Sturmian bounds for H₈⁷⁺ as a piece of the face-centred cubic lattice

Nuclei 1–8, each of charge 1, are fixed at (0,1,2), (1,1,1), (1,2,0), (1,3,1), (2,0,1), (2,1,2), (2,2,3) and (3,2,2), in units of 2.5/√2. An electron in ℝ³, at distances r₁, …, r₈ from them, has H = −½Δ − 1/r₁ − … − 1/r₈ in atomic units. We enclose its ground energy E.

Bounds are rounded outwards (lower ones down, upper ones up), and the ratios Mv/v up for E's lower bound and down for its upper one. Gaps and percentages of −E come from the printed bounds.

The point group is C₁, and no two sites are equivalent. The table gives the distances Rᵢⱼ, the potential of the other charges Zⱼ, and ⟨H⟩ (rounded up) in each nucleus's own 1s orbital. Distances, overlaps and matrices are shown rounded, but used unrounded.
site | to 1 | to 2 | to 3 | to 4 | to 5 | to 6 | to 7 | to 8 | Σ Zⱼ/Rᵢⱼ | 1s energy
1 | 0 | 2.5 | 4.33 | 4.33 | 4.33 | 3.54 | 4.33 | 5.59 | 1.79 | −2.27
2 | 2.5 | 0 | 2.5 | 3.54 | 2.5 | 2.5 | 4.33 | 4.33 | 2.34 | −2.80
3 | 4.33 | 2.5 | 0 | 2.5 | 4.33 | 4.33 | 5.59 | 5 | 1.87 | −2.35
4 | 4.33 | 3.54 | 2.5 | 0 | 5.59 | 4.33 | 4.33 | 4.33 | 1.79 | −2.27
5 | 4.33 | 2.5 | 4.33 | 5.59 | 0 | 2.5 | 5 | 4.33 | 1.87 | −2.35
6 | 3.54 | 2.5 | 4.33 | 4.33 | 2.5 | 0 | 2.5 | 2.5 | 2.34 | −2.80
7 | 4.33 | 4.33 | 5.59 | 4.33 | 5 | 2.5 | 0 | 2.5 | 1.87 | −2.35
8 | 5.59 | 4.33 | 5 | 4.33 | 4.33 | 2.5 | 2.5 | 0 | 1.87 | −2.35
Site 2 gives E ≤ −2.80, and merging all 8 units of charge gives E ≥ −32.

In the inner product of −½Δ + k²/2, k/rᵢ = Σₙ Pᵢₙ/n, where Pᵢₙ projects on the n² Sturmians of shell n about site i (hydrogen orbitals, all with exponent k). So H ≥ −k²/2 exactly when K = Σ ZᵢPᵢₙ/n is at most k (Birman–Schwinger). Past shell N, replacing 1/n by 1/(N+1) raises K and gives a lower bound on E, while replacing it by 0 gives an upper bound. As Σₙ Pᵢₙ = 1, either leaves a finite matrix.

For N = 1, K ≤ 4 + ½Σ ZᵢPᵢ₁, and that sum's nonzero eigenvalues are those of Mᵢⱼ = S(Rᵢⱼ)Zⱼ, with the overlap S(R) = (1+kR)e^(−kR). For a positive v, the top one lies between the least and greatest (Mv)ᵢ/vᵢ (Collatz–Wielandt). At k = 4.6, S(2.5) = 0.00013 and the rest are under 0.0005. With v = 1 the greatest ratio is 1.001. So K ≤ 4 + 1.001/2 ≤ 4.6, and E ≥ −10.58.
For the upper bound, K ≥ Σ ZᵢPᵢ₁. At k = 1.4, S(2.5) = 0.136, S(3.54) = 0.042, S(4.33) = 0.016, S(5) = 0.0073 and S(5.59) = 0.0035. Here are M and a v:
M | 1 | 2 | 3 | 4 | 5 | 6 | 7 | 8 | v | Mv/v
1 | 1 | 0.136 | 0.016 | 0.016 | 0.016 | 0.042 | 0.016 | 0.004 | 2 | 1.425
2 | 0.136 | 1 | 0.136 | 0.042 | 0.136 | 0.136 | 0.016 | 0.016 | 4 | 1.400
3 | 0.016 | 0.136 | 1 | 0.136 | 0.016 | 0.016 | 0.004 | 0.007 | 2 | 1.424
4 | 0.016 | 0.042 | 0.136 | 1 | 0.004 | 0.016 | 0.016 | 0.016 | 1 | 1.615
5 | 0.016 | 0.136 | 0.016 | 0.004 | 1 | 0.136 | 0.007 | 0.016 | 3 | 1.401
6 | 0.042 | 0.136 | 0.016 | 0.016 | 0.136 | 1 | 0.136 | 0.136 | 4 | 1.407
7 | 0.016 | 0.016 | 0.004 | 0.016 | 0.007 | 0.136 | 1 | 0.136 | 2 | 1.479
8 | 0.004 | 0.016 | 0.007 | 0.016 | 0.016 | 0.136 | 0.136 | 1 | 2 | 1.484
So K reaches 1.400 ≥ 1.4, and E ≤ −0.98.

More shells, with k tuned, give these bounds in interval arithmetic.
N | functions | tail 8/(N+1) | lower | upper | gap/(−E) | time
1 | 8 | 4 | −10.2 | −0.9 | 314% | 70 ms
2 | 40 | 8/3 | −5.58 | −1.44 | 140% | 50 ms
3 | 112 | 2 | −3.88 | −1.93 | 66% | 90 ms
4 | 240 | 8/5 | −3.27 | −2.37 | 30% | 0.1 s
6 | 728 | 8/7 | −3.03 | −2.87 | 5.4% | 0.8 s
8 | 1632 | 8/9 | −2.999 | −2.960 | 1.3% | 4.6 s
From N = 4 to 8 the gap falls like N^−4.5. The upper bound passes site 2's −2.80 by N = 6. An uncertified Ritz calculation in 380 Gaussians gives −2.984.

A cut only misprices the weight beyond it. Here, uncertified, are the N = 8 trial state's weights ⟨Pᵢₙ⟩ in percent, the Gaussians' ⟨1/rᵢ⟩ = −∂E/∂Zᵢ, and the same derivative of the N = 2 lower bound.
site | n=1 | 2 | 3 | 4 | 5 | 6 | 7 | 8 | n>8 | ⟨1/rᵢ⟩ | at N=2
1 | 1.0 | 4.5 | 14.9 | 29.0 | 29.6 | 14.4 | 3.7 | 1.1 | 1.8 | 0.346 | 1.18
2 | 21.8 | 27.8 | 24.3 | 15.9 | 7.1 | 1.9 | 0.4 | 0.2 | 0.6 | 0.724 | 1.64
3 | 1.1 | 3.8 | 11.5 | 22.8 | 27.2 | 19.2 | 8.8 | 2.8 | 2.8 | 0.323 | 1.20
4 | 0.3 | 1.4 | 5.7 | 16.0 | 28.1 | 28.3 | 13.9 | 3.0 | 3.3 | 0.278 | 1.12
5 | 2.8 | 9.7 | 24.3 | 33.4 | 21.4 | 5.6 | 1.2 | 0.6 | 1.0 | 0.421 | 1.43
6 | 22.6 | 28.5 | 24.7 | 15.9 | 6.2 | 1.0 | 0.4 | 0.2 | 0.5 | 0.740 | 1.81
7 | 1.2 | 4.5 | 12.8 | 23.2 | 25.7 | 18.3 | 9.0 | 2.7 | 2.6 | 0.332 | 1.33
8 | 1.3 | 4.6 | 13.1 | 23.6 | 25.8 | 18.0 | 8.6 | 2.4 | 2.6 | 0.335 | 1.33
So ⟨−½Δ⟩ ≈ −2.984 + 0.346 + 0.724 + 0.323 + 0.278 + 0.421 + 0.740 + 0.332 + 0.335 ≈ 0.52. Cutting only some sites from 6 shells to 2 drops the lower bound from −3.026 to −3.272 for {4} (8.3% of −E), −3.248 for {3} (7.5%), −3.245 for {7} (7.4%), −3.243 for {8} (7.3%), −3.223 for {1} (6.7%), −3.172 for {5} (4.9%), −3.116 for {2} (3.0%) and −3.106 for {6} (2.7%).

Taking one nucleus away, with the others fixed, releases its repulsion less the rise in E:
removed | N | new E | repulsion lost | net energy released
1 | 7 | [−2.686, −2.631] | [1.785, 1.786] | [1.417, 1.512]
2 | 7 | [−2.532, −2.465] | [2.344, 2.345] | [1.81, 1.92]
3 | 7 | [−2.713, −2.663] | [1.871, 1.872] | [1.535, 1.625]
4 | 7 | [−2.737, −2.685] | [1.785, 1.786] | [1.471, 1.563]
5 | 7 | [−2.632, −2.577] | [1.871, 1.872] | [1.449, 1.544]
6 | 7 | [−2.512, −2.448] | [2.344, 2.345] | [1.79, 1.90]
7 | 7 | [−2.709, −2.658] | [1.871, 1.872] | [1.530, 1.621]
8 | 7 | [−2.707, −2.656] | [1.871, 1.872] | [1.528, 1.619]
These bounds don't decide whether losing 2 or 6 releases most.